Necessary and sufficient conditions for the well 1/(1 + r²)³ to bind in two dimensions

In the continuum in two dimensions, H = −∇² − g v(r) (ħ = 1, mass ½), with v(r) = 1/(1 + r²)³. For angular momenta m = 1, 2, 3, 4, 5, 6 and 12, bound the coupling at which the first bound state appears.

Bounds and their coefficients are rounded outwards (lower bounds down, sufficient couplings up). The table of lower bounds and the errors come from the printed numbers.

With t = ln r and λ = m, a sector binds exactly when some w(t), which stands for the radial function, has ∫(w′² + λ²w²) dt < g∫q w² dt, where q = r²v. Hölder's inequality and the sharp Sobolev inequality on the line then require g^p I(p) ≥ C(2λ)^(2p−1), with I(p) = ∫q^p dt and C = p^p Γ(p)²/((p − 1)^(p−1) Γ(2p)) (Glaser–Martin–Grosse–Thirring). p = 1 is Bargmann's condition.

I(1) = ∫ r/(1 + r²)³ dr = 1/4 = 0.25, so g ≥ 8λ
I(5/4) = ∫ r^(3/2)/(1 + r²)^(15/4) dr ≈ 0.136211, so g ≥ 12.705λ^(6/5)
I(3/2) = ∫ r²/(1 + r²)^(9/2) dr = 8/105 ≈ 0.0761905, so g ≥ 14.209λ^(4/3)
I(2) = ∫ r³/(1 + r²)⁶ dr = 1/40 = 0.025, so g ≥ 14.605λ^(3/2)
I(3) = ∫ r⁵/(1 + r²)⁹ dr = 1/336 ≈ 0.00297619, so g ≥ 13.424λ^(5/3)
I(4) = ∫ r⁷/(1 + r²)¹² dr = 1/2640 ≈ 0.000378788, so g ≥ 12.299λ^(7/4)
I(6) = ∫ r¹¹/(1 + r²)¹⁸ dr = 1/148512 ≈ 6.73346×10⁻⁶, so g ≥ 10.857λ^(11/6)
p → ∞ is Hardy's bound. q peaks at r ≈ 0.707, where dq/dr = −2r(2r² − 1)/(1 + r²)⁴ vanishes, and q ≤ 4/27 gives g ≥ 27λ²/4.

The resulting lower bounds on g are:
m | p = 1 | 5/4 | 3/2 | 2 | 3 | 4 | 6 | ∞
1 | 8.00 | 12.7 | 14.20 | 14.605 | 13.4 | 12.2 | 10.8 | 6.75
2 | 16.0 | 29.1 | 35.8 | 41.3 | 42.61 | 41.3 | 38.6 | 27.0
3 | 24.0 | 47.4 | 61.4 | 75.8 | 83.76 | 84.10 | 81.3 | 60.7
4 | 32.0 | 67.0 | 90.2 | 116 | 135.3 | 139.14 | 137.8 | 108
5 | 40.0 | 87.6 | 121 | 163 | 196 | 205.6 | 207.56 | 168
6 | 48.0 | 109 | 154 | 214 | 265 | 282.9 | 289.94 | 243
12 | 96.0 | 250 | 390 | 607 | 844 | 951 | 1033 | 972

Any trial w gives a sufficient coupling, the left side's integral over the right's. Calogero's has a kink at r = R, and the Sobolev optimizers are smooth.
m = 1: min(r/R, R/r) with R = 0.68 gives 2/0.10811, or 18.5. sech(ln(r/0.66)) gives (8/3)/0.181144, or 14.722.
m = 2: min(r/R, R/r)² with R = 0.69 gives 4/0.065644, or 61.0. sech²(ln(r/0.67)) gives (32/5)/0.149182, or 42.91.
m = 3: min(r/R, R/r)³ with R = 0.69 gives 6/0.046398, or 129.4. sech³(ln(r/0.68)) gives (384/35)/0.129750, or 84.56.
m = 4: min(r/R, R/r)⁴ with R = 0.7 gives 8/0.035678, or 225. sech³(4 ln(r/0.69)/3) gives (512/35)/0.104779, or 139.62.
m = 5: min(r/R, R/r)⁵ with R = 0.7 gives 10/0.028904, or 346. sech⁵(ln(r/0.69)) gives (5120/231)/0.106383, or 208.35.
m = 6: min(r/R, R/r)⁶ with R = 0.71 gives 12/0.024259, or 495. sech⁵(6 ln(r/0.69)/5) gives (2048/77)/0.09168765, or 290.088.
m = 12: min(r/R, R/r)¹² with R = 0.71 gives 24/0.012289, or 1953. sech⁸(3 ln(r/0.7)/2) gives (786432/12155)/0.0605562, or 1068.5.

A validated node count gives the true thresholds, and relative errors are measured from the middle of its interval. The table has them for the better upper bound and for the best finite p above. Its last columns share out the latter's loss, unless that is negligible, between the two inequalities, in the true state (uncertified).
m | between | upper bound's error | p | its error | Hölder's share | Sobolev's
1 | 14.6819 and 14.6820 | 0.27% | 2 | 0.52% | 69% | 31%
2 | 42.788 and 42.789 | 0.28% | 3 | 0.42% | 63% | 37%
3 | 84.365 and 84.366 | 0.23% | 4 | 0.31% | 60% | 40%
4 | 139.430 and 139.431 | 0.14% | 4 | 0.21% | 60% | 40%
5 | 207.988 and 207.989 | 0.17% | 6 | 0.21% | 56% | 44%
6 | 290.0420 and 290.0421 | 0.016% | 6 | 0.035% | 69% | 31%
12 | 1065.83 and 1065.84 | 0.25% | 6 | 3.1% | 53% | 47%